The one-dimensional exponential model of H₄

Four electrons on a continuous line repel by w(r) = exp(−r/3), in atomic units. Fixed nuclei of charges 1, 1, 1 and 1 at x = −4.25, −2.75, 0.25 and 4.25 attract each with v(x) = −exp(−|x + 4.25|/3) − exp(−|x + 2.75|/3) − exp(−|x − 0.25|/3) − exp(−|x − 4.25|/3). E is the lowest singlet. Nuclear repulsion is not included.

Bounds, including those on v, orbital energies and Onsager's cost, are rounded outwards (lower ones down, upper ones up). Gaps and the percentage recovered come from the printed numbers.

Cutting the line at ±15 with Neumann conditions can only lower E, and v ≥ −0.053 outside. With one, two, three or four electrons out there, their repulsion dropped and the rest bounded as below, the energy is at least −3.875 − 0.053 = −3.928, −3.029 − 2 × 0.053 = −3.135, −1.786 − 3 × 0.053 = −1.945 or −4 × 0.053 = −0.212. So a lower bound for |x| < 15 holds on the whole line, up to −3.928.

At the nuclei, v(−4.25) = −1 − exp(−0.5) − exp(−1.5) − exp(−17/6) = −1.888, v(−2.75) = −exp(−0.5) − 1 − exp(−1) − exp(−7/3) = −2.071, v(0.25) = −exp(−1.5) − exp(−1) − 1 − exp(−4/3) = −1.855 and v(4.25) = −exp(−17/6) − exp(−7/3) − exp(−4/3) − 1 = −1.419. Inside the cuts, orbitals 1 to 5 have energies of at least −1.786, −1.520, −1.243, −1.082, −0.832. Dropping w gives E ≥ −2 × 1.786 − 2 × 1.520 = −6.612.

Onsager: w is positive definite, so the four electrons with countercharges 0.8, 0.8, 0.9 and 0.8 at −4.25, −2.75, 0.25 and 4.25 have energy ≥ 0, self-terms included. In place of their repulsion, v becomes −0.2 exp(−|x + 4.25|/3) − 0.2 exp(−|x + 2.75|/3) − 0.1 exp(−|x − 0.25|/3) − 0.2 exp(−|x − 4.25|/3), at a cost of ½(4 + 0.8² + 0.8² + 0.9² + 0.8²)w(0) + 0.64w(1.5) + 0.72w(3) + 0.72w(4) + 0.72w(4.5) + 0.64w(7) + 0.64w(8.5) ≤ 4.469. The new levels inside the cuts give E ≥ −2 × 0.277 − 2 × 0.178 − 4.469 = −5.379, recovering 55% of w's effect (about 2.25).

A preliminary trial state gives E ≤ −4.35. Bazley's inequality w ≥ P[P(w + c)⁻¹P]⁻¹P − c holds for any projection P and shift c > 0. If P keeps the orbital products with energy under the cutoff −4.35 + 6c, all others stay at or above −4.35, and a finite matrix gives the bound. Projected singly, the pairs in the orbitals (1,1,2,2), even or odd under exchange, would trade means for harmonic means:
pair | number | ⟨w⟩ | 1/⟨1/(w + 0.05)⟩ − 0.05
(1,1) even | 1 | 0.653 | 0.575
(1,2) odd | 3 | 0.484 − 0.108 ≈ 0.376 | 0.319
(1,2) even | 1 | 0.484 + 0.108 ≈ 0.592 | 0.480
(2,2) even | 1 | 0.529 | 0.379
First order is about −6.612 + 0.653 + 3 × 0.376 + 0.592 + 0.529 ≈ −3.710. The cutoff −4.05 keeps 255 singlets and gives −4.369. The best trial state's main configurations in the first eight orbitals have these uncertified weights.
orbitals | energy | in that matrix's lowest state | in the best trial state
(1,1,2,4) | −2 × 1.786 − 1.520 − 1.082 = −6.174 | 0.3514 | 0.3503
(1,1,2,3) | −2 × 1.786 − 1.520 − 1.243 = −6.335 | 0.2310 | 0.2302
(1,1,2,2) | −2 × 1.786 − 2 × 1.520 = −6.612 | 0.0920 | 0.0915
(1,1,2,5) | −2 × 1.786 − 1.520 − 0.832 = −5.924 | 0.0587 | 0.0580
(1,2,2,3) | −1.786 − 2 × 1.520 − 1.243 = −6.069 | 0.0510 | 0.0501
(1,2,3,4) | −1.786 − 1.520 − 1.243 − 1.082 = −5.631 | 0.0423 | 0.0421
(1,2,3,3) | −1.786 − 1.520 − 2 × 1.243 = −5.792 | 0.0308 | 0.0313
all others | – | 0.1428 | 0.1465

Rayleigh–Ritz with walls at ±15 gives upper bounds, and gaps are relative to w's effect, 2.25.
c | cutoff | Neumann states | lower | upper | gap | time
0.05 | −4.05 | 255 | −4.3685 | −4.3636 | 0.22% | 0.18 s
0.2 | −3.15 | 861 | −4.3665 | −4.3646 | 0.084% | 0.67 s
At the fixed cutoff −4.05, c = 0.0025 gives −4.3693, c = 0.025 gives −4.3689, c = 0.05 gives −4.3685 and c = 0.055 gives only the omitted states' −4.05 − 6 × 0.055 = −4.38. Altogether −4.3665 ≤ E ≤ −4.3646.

Moving the four nuclei gives:
spacings | nuclear repulsion | that plus E
0.5, 2, 3 | 2.5111 | [−2.6387, −2.6358]
1, 2.5, 3.5 | 2.0062 | [−2.7247, −2.7217]
1.5, 3, 4 | 1.61693 | [−2.7496, −2.7476]
2, 3.5, 4.5 | 1.3130 | [−2.7459, −2.7435]
3, 4.5, 5.5 | 0.8818 | [−2.7069, −2.7058]
So along this path the total has a local minimum between (1, 2.5, 3.5) and (2, 3.5, 4.5).